Lowest level of a nonomino with hard, attractive and free walls

· A · ·
B C D ·
E F G H
· I · ·

In the union of these 9 unit squares, a particle has the energy ∫|∇ψ|² + ∮αψ², so that ∂ψ/∂n + αψ = 0 on the boundary. Here α = 0 (free, or Neumann) along the bottom of E; α = −2 along the top of B and the left of A; and α = ∞ (hard, ψ = 0) on every other wall. Bound the lowest eigenvalue λ, in the continuum, and decide its sign. Also bound s = ∫ψ² over the walls with α = −2, for the normalized ground state.

Bounds are rounded outwards (lower ones down, upper ones up). Gaps and the bounds on s come from the printed numbers.

Along a straight run of squares, the energy per unit probability is at least the lowest level of an interval with the same length and end coefficients.

direction | runs | length | α at the ends | level ≥
along x | A | 1 | −2, ∞ | −3.668
along x | BCD | 3 | ∞, ∞ | 1.096
along x | EFGH | 4 | ∞, ∞ | 0.616
along x | I | 1 | ∞, ∞ | 9.869
along y | ACFI | 4 | ∞, ∞ | 0.616
along y | BE | 2 | −2, 0 | −4.006
along y | DG | 2 | ∞, ∞ | 2.467
along y | H | 1 | ∞, ∞ | 9.869

No square's two runs are cheaper than E's, so slicing gives λ ≥ −3.39.

From above, try a piecewise bilinear ψ with these corner values:

 ·  0  0  ·  ·
 0 17  0  0  ·
 0  5  4  0  0
 0  0  0  0  0
 ·  0  0  ·  ·

Summed over A to I, ∫|∇ψ|² = (1156 + 1086 + 838 + 64 + 100 + 124 + 64 + 0 + 0)/6 = 572 and ∫ψ² = (1156 + 1596 + 1876 + 64 + 100 + 244 + 64 + 0 + 0)/36 = 425/3. The integral of ψ² is 578/3 where α = −2. So λ ≤ 112/85 ≤ 1.318.

Hersch's method gives each shared edge its own number p, and adds p∫ψ² over that edge to the energy on one side and −p∫ψ² on the other, which changes nothing in total. Each square then separates into intervals with these Robin coefficients at their ends (α at walls), and λ is at least the lowest square's level. The table gives each interval's two coefficients and its ground state, with rounded constants and coordinates measured within the square, and adds up the exact levels, each rounded down.

square | x ends: ground state | y ends: ground state | level ≥
A | (−2, ∞): sinh(1.92(1−x)) | (0.5, ∞): sin(1.84(1−y)) | −3.668 + 3.373 = −0.295
B | (∞, 0.8): sin(1.96x) | (1.3, −2): cosh(2.02y + 0.77) | 3.836 − 4.062 = −0.226
C | (−0.8, 2.1): sinh(0.516(1−x) + 0.25) | (1.2, −0.5): sin(0.285y + 0.23) | −0.267 + 0.080 = −0.187
D | (−2.1, ∞): sinh(2.03(1−x)) | (0.8, ∞): sin(1.96(1−y)) | −4.116 + 3.836 = −0.280
E | (∞, −0.2): sin(1.43x) | (0, −1.3): cosh(1.45y) | 2.050 − 2.106 = −0.056
F | (0.2, 1.1): cos(1.02x − 0.19) | (3.1, −1.2): sinh(1.07y + 0.36) | 1.036 − 1.145 = −0.109
G | (−1.1, 3.1): sinh(0.930(1−x) + 0.31) | (∞, −0.8): sin(0.759y) | −0.865 + 0.576 = −0.289
H | (−3.1, ∞): sinh(3.09(1−x)) | (∞, ∞): sin(πy) | −9.531 + 9.869 = 0.338
I | (∞, ∞): sin(πx) | (∞, −3.1): sinh(3.09y) | 9.869 − 9.531 = 0.338

Hence λ ≥ −0.295, set by A. Subdividing tightens this. Each row below uses the optimal p on its grid for the lower bound, and Rayleigh–Ritz with piecewise biquadratic functions for the upper one. The best trial state's kinetic energy is 5.76. Graded parts grow as 1:3:5:… from both ends.

parts per side | numbers p | functions | lower | upper | gap/kinetic energy | time
1 | 10 | 25 | −0.229 | 0.079 | 5.3% | 8 ms
2 equal | 56 | 123 | −0.120 | −0.020 | 1.7% | 20 ms
4 graded | 256 | 535 | −0.0659 | −0.0350 | 0.54% | 40 ms
8 graded | 1088 | 2223 | −0.0471 | −0.0380 | 0.16% | 0.1 s
16 graded | 4480 | 9055 | −0.0413 | −0.0385 | 0.049% | 0.6 s

The attraction pulls λ below zero, which row 2 above is the first to prove.

If α = −2 is changed to β, the old ground state shows that the new level is at most −0.0385 + (β + 2)s.

β | lower | upper | hence
−3 | −4.0981 | −4.0955 | s ≤ 4.06
−2.2 | −0.6693 | −0.6656 | s ≤ 3.16
−1.8 | 0.4890 | 0.4946 | s ≥ 2.63
−1 | 1.760 | 1.775 | s ≥ 1.79

The best biquadratic trial state has s = 2.90, with 54.3% along the top of B and 45.7% along the left of A.